Local energies for the Ising model in a tilted field on two triangles that share a side

The bonds ⟨ij⟩ are 1–2, 1–3, 2–3, 2–4, 3–4. With Pauli matrices, H = Σ J ZᵢZⱼ − Σ h Xᵢ − Σ b Zᵢ. Enclose the lowest eigenvalue E₀ for
  (a) J = −2 on 2–3 and 2 elsewhere; h = 4; b = 2 on sites 1, 4 and 1 elsewhere
  (b) J = −1 on 2–3 and 1 elsewhere; h = 4; b = 1 on sites 1, 4 and 3 elsewhere
  (c) J = 1; h = 4 on sites 1, 4 and 3 elsewhere; b = 1 on sites 1, 4 and 3 elsewhere

Bounds are rounded outwards (lower ones down, upper ones up). Percentages come from the rounded numbers as printed.

(a) No off-diagonal element is positive, so by Perron–Frobenius some ground state is nonnegative and has every symmetry. Up to the site permutations (1 4) and (2 3), the amplitudes (with their weights) are ψ₁ on ↑↑↑↑ (1), ψ₂ on ↓↑↑↑ (2), ψ₃ on ↑↓↑↑ (2), ψ₄ on ↓↓↑↑ (4), ψ₅ on ↓↑↑↓ (1), ψ₆ on ↑↓↓↑ (1), ψ₇ on ↓↓↓↑ (2), ψ₈ on ↓↓↑↓ (2), ψ₉ on ↓↓↓↓ (1). The weight w counts the configurations that share an amplitude. H is symmetric for the squared norm Σ wψ², and ⟨H⟩ = Σ wψ(Hψ)/Σ wψ². On the amplitudes, H acts as
  (Hψ)₁ = −8ψ₂ − 8ψ₃
  (Hψ)₂ = −4ψ₁ − 4ψ₂ − 8ψ₄ − 4ψ₅
  (Hψ)₃ = −4ψ₁ − 2ψ₃ − 8ψ₄ − 4ψ₆
  (Hψ)₄ = −4ψ₂ − 4ψ₃ + 2ψ₄ − 4ψ₇ − 4ψ₈
  (Hψ)₅ = −8ψ₂ − 8ψ₅ − 8ψ₈
  (Hψ)₆ = −8ψ₃ − 12ψ₆ − 8ψ₇
  (Hψ)₇ = −8ψ₄ − 4ψ₆ − 4ψ₉
  (Hψ)₈ = −8ψ₄ − 4ψ₅ + 6ψ₈ − 4ψ₉
  (Hψ)₉ = −8ψ₇ − 8ψ₈ + 12ψ₉
The row sums are −16, −20, −18, −14, −24, −28, −16, −10, −4, so E₀ ≥ −28 (Gershgorin).

For any positive ψ, the lowest level is a weighted average of the entry-by-entry ratios Hψ/ψ, as the overlap of ψ with that nonnegative ground state shows. So the least ratio is a lower bound (Barta), while ⟨H⟩ is an upper bound. ψ = (3, 3, 3, 2, 4, 5, 2, 2, 1) gives Hψ = (−48, −56, −54, −36, −72, −100, −40, −24, −20), with ratios of about −16, −18.67, −18, −18, −18, −20, −20, −12, −20. The least gives E₀ ≥ −20, and ⟨H⟩ = (−144 − 336 − 324 − 288 − 288 − 500 − 160 − 96 − 20)/(9 + 18 + 18 + 16 + 16 + 25 + 8 + 8 + 1) = −308/17 ≤ −18.1176.

ψ = (7, 7, 8, 5, 8, 17, 7, 4, 3) gives Hψ = (−120, −128, −152, −94, −152, −324, −120, −60, −52), with ratios of about −17.14, −18.29, −19, −18.8, −19, −19.06, −17.14, −15, −17.33. The least gives E₀ ≥ −324/17 ≥ −19.0589, and ⟨H⟩ = (−840 − 1792 − 2432 − 1880 − 1216 − 5508 − 1680 − 480 − 156)/(49 + 98 + 128 + 100 + 64 + 289 + 98 + 32 + 9) = −5328/289 ≤ −18.4359.

Hence −19.0589 ≤ E₀ ≤ −18.4359, a gap of 9.7% of the trial energy's depth below the best unsymmetrized configuration (at −12). Numerically (uncertified) E₀ ≈ −18.4954, so the lower bound has 90% of the slack.

(b) Now
  (Hψ)₁ = −5ψ₁ − 8ψ₂ − 8ψ₃
  (Hψ)₂ = −4ψ₁ − 7ψ₂ − 8ψ₄ − 4ψ₅
  (Hψ)₃ = −4ψ₁ − ψ₃ − 8ψ₄ − 4ψ₆
  (Hψ)₄ = −4ψ₂ − 4ψ₃ + ψ₄ − 4ψ₇ − 4ψ₈
  (Hψ)₅ = −8ψ₂ − 9ψ₅ − 8ψ₈
  (Hψ)₆ = −8ψ₃ − ψ₆ − 8ψ₇
  (Hψ)₇ = −8ψ₄ − 4ψ₆ + 5ψ₇ − 4ψ₉
  (Hψ)₈ = −8ψ₄ − 4ψ₅ + 3ψ₈ − 4ψ₉
  (Hψ)₉ = −8ψ₇ − 8ψ₈ + 11ψ₉
The row sums are −21, −23, −17, −15, −25, −17, −11, −13, −5, so E₀ ≥ −25.

ψ = (5, 5, 3, 3, 6, 3, 2, 3, 2) gives Hψ = (−89, −103, −59, −49, −118, −43, −34, −47, −18), with ratios of about −17.8, −20.6, −19.67, −16.33, −19.67, −14.33, −17, −15.67, −9. The least gives E₀ ≥ −103/5 = −20.6, and ⟨H⟩ = (−445 − 1030 − 354 − 588 − 708 − 129 − 136 − 282 − 36)/(25 + 50 + 18 + 36 + 36 + 9 + 8 + 18 + 4) = −309/17 ≤ −18.1764.

ψ = (10, 11, 6, 5, 13, 4, 3, 5, 3) gives Hψ = (−186, −209, −102, −95, −245, −76, −53, −89, −31), with ratios of about −18.6, −19, −17, −19, −18.85, −19, −17.67, −17.8, −10.33. The least gives E₀ ≥ −19, and ⟨H⟩ = (−1860 − 4598 − 1224 − 1900 − 3185 − 304 − 318 − 890 − 93)/(100 + 242 + 72 + 100 + 169 + 16 + 18 + 50 + 9) = −3593/194 ≤ −18.5206.

Hence −19 ≤ E₀ ≤ −18.5206, a gap of 5.0% of the trial energy's depth below the best unsymmetrized configuration (at −9). Numerically E₀ ≈ −18.5821, so the lower bound has 87% of the slack.

(c) Now
  (Hψ)₁ = −3ψ₁ − 8ψ₂ − 6ψ₃
  (Hψ)₂ = −4ψ₁ − 5ψ₂ − 6ψ₄ − 4ψ₅
  (Hψ)₃ = −3ψ₁ − 3ψ₃ − 8ψ₄ − 3ψ₆
  (Hψ)₄ = −3ψ₂ − 4ψ₃ − ψ₄ − 3ψ₇ − 4ψ₈
  (Hψ)₅ = −8ψ₂ − 7ψ₅ − 6ψ₈
  (Hψ)₆ = −6ψ₃ + ψ₆ − 8ψ₇
  (Hψ)₇ = −6ψ₄ − 4ψ₆ + 7ψ₇ − 4ψ₉
  (Hψ)₈ = −8ψ₄ − 3ψ₅ + ψ₈ − 3ψ₉
  (Hψ)₉ = −8ψ₇ − 6ψ₈ + 13ψ₉
The row sums are −17, −19, −17, −15, −21, −13, −7, −13, −1, so E₀ ≥ −21.

ψ = (5, 5, 4, 3, 6, 3, 2, 3, 2) gives Hψ = (−79, −87, −60, −52, −100, −37, −24, −45, −8), with ratios of about −15.8, −17.4, −15, −17.33, −16.67, −12.33, −12, −15, −4. The least gives E₀ ≥ −87/5 = −17.4, and ⟨H⟩ = (−395 − 870 − 480 − 624 − 600 − 111 − 96 − 270 − 16)/(25 + 50 + 32 + 36 + 36 + 9 + 8 + 18 + 4) = −1731/109 ≤ −15.8807.

ψ = (15, 17, 10, 9, 20, 6, 4, 9, 3) gives Hψ = (−241, −279, −165, −148, −330, −86, −62, −132, −47), with ratios of about −16.07, −16.41, −16.5, −16.44, −16.5, −14.33, −15.5, −14.67, −15.67. The least gives E₀ ≥ −33/2 = −16.5, and ⟨H⟩ = (−3615 − 9486 − 3300 − 5328 − 6600 − 516 − 496 − 2376 − 141)/(225 + 578 + 200 + 324 + 400 + 36 + 32 + 162 + 9) ≤ −16.2044.

Hence −16.5 ≤ E₀ ≤ −16.2044, a gap of 3.2% of the trial energy's depth below the best unsymmetrized configuration (at −7). Numerically E₀ ≈ −16.2245, so the lower bound has 93% of the slack.